A sum of squares for seven Pauli strings on two qubits

Each site has a spin ½ with Pauli matrices X, Y, Z, and a string is a product of these. Enclose the lowest eigenvalue E₀ of
  (a) H = −3X₁X₂ + 4Z₁X₂ − 3Y₁X₂ + 3Z₁Z₂ + Y₁Z₂ − X₁Y₂ − 2Y₁Y₂
  (b) H = −X₁X₂ + Z₁X₂ + 4Y₁X₂ + Z₁Z₂ + 2Y₁Z₂ − 2X₁Y₂ + 2Y₁Y₂
  (c) H = 2X₁X₂ + Z₁X₂ − Y₁X₂ − Z₁Z₂ − Y₁Z₂ + 2X₁Y₂ − Y₁Y₂
  (d) H = X₁X₂ − Z₁X₂ − 3Y₁X₂ − 3Z₁Z₂ − 2Y₁Z₂ + 3X₁Y₂ − 3Y₁Y₂

Bounds are rounded outwards (lower ones down, upper ones up). Unless stated otherwise, percentages come from the rounded numbers as printed.

(a) Giving each term its own lowest eigenvalue, E₀ ≥ −17. The aim is to write the energy as a constant plus squares A†A, whose means cannot be negative. In A†A, two strings with real coefficients leave a cross term only if they commute, and a relative factor i reverses that. Take
  A₁ = 3X₁X₂ + 2Y₁Z₂ − Y₁Y₂ + 6iX₁ − 6iZ₁ − 4iX₂ − 2iZ₂ + X₁Z₂ + 3Z₁Y₂
    A₁†A₁ = 116 + 30Z₁Z₂ − 46Y₁X₂ − 16X₁Y₂ + 14Y₁Z₂ − 20Y₁Y₂ − 36X₁X₂ + 58Z₁X₂
Let W = A₁†A₁, and compare it with the energy term by term:
operator | coefficient in W | in 15H
X₁X₂ | −36 | −45
Z₁X₂ | 58 | 60
Y₁X₂ | −46 | −45
Z₁Z₂ | 30 | 45
Y₁Z₂ | 14 | 15
X₁Y₂ | −16 | −15
Y₁Y₂ | −20 | −30
1 | 116 | 0
So 15H = W − 116 − 9X₁X₂ + 2Z₁X₂ + Y₁X₂ + 15Z₁Z₂ + Y₁Z₂ + X₁Y₂ − 10Y₁Y₂. As ⟨W⟩ ≥ 0 and no string's mean exceeds 1 in size, E₀ ≥ (−116 − 9 − 2 − 1 − 15 − 1 − 1 − 10)/15 = −31/3 ≥ −10.3334.

For an upper bound, take the state (unnormalized, with Z = 1 on ↑):
  2|↑↑⟩ − 7|↑↓⟩ + (−6 − 3i)|↓↑⟩ + (−2 − i)|↓↓⟩ on sites 1 and 2, with ⟨X₁X₂⟩ = 76/103, ⟨X₁Y₂⟩ = −46/103, ⟨Y₁X₂⟩ = 38/103, ⟨Y₁Y₂⟩ = 92/103, ⟨Y₁Z₂⟩ = −26/103, ⟨Z₁X₂⟩ = −58/103, ⟨Z₁Z₂⟩ = −85/103
This gives ⟨H⟩ = −3·(76/103) + 4·(−58/103) − 3·(38/103) + 3·(−85/103) − 26/103 + 46/103 − 2·(92/103) = −993/103 ≤ −9.6407.

Hence −10.3334 ≤ E₀ ≤ −9.6407, a gap of 7.2% of the trial energy's depth below the spectrum's mean (at 0). Numerically (uncertified) E₀ ≈ −9.6591, so the lower bound has 97% of the slack.

(b) Term by term, E₀ ≥ −13. Take
  A₁ = Z₁X₂ − iZ₁ − 4iY₁ − 4iX₂ − 2iZ₂ − 2iY₂
    A₁†A₁ = 42 − 8X₁X₂ + 8Z₁Z₂ + 8Z₁X₂ + 32Y₁X₂ + 16Y₁Z₂ + 16Y₁Y₂
Let W = A₁†A₁:
operator | in W | in 8H
X₁X₂ | −8 | −8
Z₁X₂ | 8 | 8
Y₁X₂ | 32 | 32
Z₁Z₂ | 8 | 8
Y₁Z₂ | 16 | 16
X₁Y₂ | 0 | −16
Y₁Y₂ | 16 | 16
1 | 42 | 0
So 8H = W − 42 − 16X₁Y₂. Thus E₀ ≥ (−42 − 16)/8 = −29/4 = −7.25.

For an upper bound, take the state:
  i|↑↑⟩ + (−1 + 7i)|↑↓⟩ + 7|↓↑⟩ − |↓↓⟩ on sites 1 and 2, with ⟨X₁X₂⟩ = ⟨Y₁Y₂⟩ = −14/101, ⟨X₁Y₂⟩ = 100/101, ⟨Y₁X₂⟩ = −96/101, ⟨Y₁Z₂⟩ = −28/101, ⟨Z₁X₂⟩ = 28/101, ⟨Z₁Z₂⟩ = −97/101
This gives ⟨H⟩ = 14/101 + 28/101 + 4·(−96/101) − 97/101 + 2·(−28/101) − 2·(100/101) + 2·(−14/101) = −723/101 ≤ −7.1584.

Hence −7.25 ≤ E₀ ≤ −7.1584, a gap of 1.3% of the trial energy's depth below the spectrum's mean (at 0). Numerically E₀ ≈ −7.1808, so the lower bound has 76% of the slack.

(c) Term by term, E₀ ≥ −9. Take
  A₁ = 10 + 4X₁X₂ + 2Z₁X₂ − 2Y₁X₂ − 5Z₁Z₂ + 5X₁Y₂ + 9iY₁ − 4iZ₂ − 8iY₂ + 5Z₁Y₂
    A₁†A₁ = 360 + 156X₁X₂ + 88Z₁X₂ − 90Y₁X₂ − 88Z₁Z₂ + 178X₁Y₂ − 6Z₁Y₂ − 88Y₁Y₂ − 6X₁Z₂ − 84Y₁Z₂
Let W = A₁†A₁:
operator | in W | in 90H
X₁X₂ | 156 | 180
Z₁X₂ | 88 | 90
Y₁X₂ | −90 | −90
Z₁Z₂ | −88 | −90
Y₁Z₂ | −84 | −90
X₁Y₂ | 178 | 180
Y₁Y₂ | −88 | −90
Z₁Y₂ | −6 | 0
X₁Z₂ | −6 | 0
1 | 360 | 0
So 90H = W − 360 + 24X₁X₂ + 2Z₁X₂ − 2Z₁Z₂ − 6Y₁Z₂ + 2X₁Y₂ − 2Y₁Y₂ + 6Z₁Y₂ + 6X₁Z₂. Thus E₀ ≥ (−360 − 24 − 2 − 2 − 6 − 2 − 2 − 6 − 6)/90 = −41/9 ≥ −4.5556.

For an upper bound, take the state:
  7|↑↑⟩ − i|↑↓⟩ + (−1 + i)|↓↑⟩ + (−7 − 2i)|↓↓⟩ on sites 1 and 2, with ⟨X₁X₂⟩ = −20/21, ⟨X₁Y₂⟩ = −26/105, ⟨Y₁X₂⟩ = −2/7, ⟨Y₁Y₂⟩ = 32/35, ⟨Y₁Z₂⟩ = 4/15, ⟨Z₁X₂⟩ = −2/21, ⟨Z₁Z₂⟩ = 33/35
This gives ⟨H⟩ = 2·(−20/21) − 2/21 + 2/7 − 33/35 − 4/15 + 2·(−26/105) − 32/35 = −13/3 ≤ −4.3333.

Hence −4.5556 ≤ E₀ ≤ −4.3333, a gap of 5.1% of the trial energy's depth below the spectrum's mean (at 0). Numerically E₀ ≈ −4.3443, so the lower bound has 95% of the slack.

(d) Term by term, E₀ ≥ −16. Take
  A₁ = 3X₁X₂ + 3X₁Y₂ + 3Y₁Y₂ − 3iZ₁ − 2Z₁Y₂
    A₁†A₁ = 40 − 18Z₁Z₂ − 18Y₁X₂ − 12Y₁Z₂ − 18Y₁Y₂ + 18X₁Y₂
  A₂ = 2Y₂ − 3iX₁Z₂ + 2iY₁Y₂
    A₂†A₂ = 17 + 12X₁X₂ − 12Z₁X₂
Let W = 2A₁†A₁ + A₂†A₂:
operator | in W | in 12H
X₁X₂ | 12 | 12
Z₁X₂ | −12 | −12
Y₁X₂ | 2·(−18) = −36 | −36
Z₁Z₂ | 2·(−18) = −36 | −36
Y₁Z₂ | 2·(−12) = −24 | −24
X₁Y₂ | 2·18 = 36 | 36
Y₁Y₂ | 2·(−18) = −36 | −36
1 | 2·40 + 17 = 97 | 0
So 12H = W − 97. As ⟨W⟩ ≥ 0, E₀ ≥ −97/12 ≥ −8.0834.

For an upper bound, take the state:
  6|↑↑⟩ + (2 − 2i)|↑↓⟩ + (2 + 2i)|↓↑⟩ + (−6 − i)|↓↓⟩ on sites 1 and 2, with ⟨X₁X₂⟩ = −72/89, ⟨X₁Y₂⟩ = −28/89, ⟨Y₁X₂⟩ = 4/89, ⟨Y₁Y₂⟩ = 72/89, ⟨Y₁Z₂⟩ = ⟨Z₁X₂⟩ = 52/89, ⟨Z₁Z₂⟩ = 57/89
This gives ⟨H⟩ = −72/89 − 52/89 − 3·(4/89) − 3·(57/89) − 2·(52/89) + 3·(−28/89) − 3·(72/89) = −711/89 ≤ −7.9887.

Hence −8.0834 ≤ E₀ ≤ −7.9887, a gap of 1.2% of the trial energy's depth below the spectrum's mean (at 0). Numerically E₀ ≈ −8.0050, so the lower bound has 83% of the slack. Of the unrounded lower bound's slack in the ground state, in shares rounded to add up, the squares in turn hold 87%, 13%.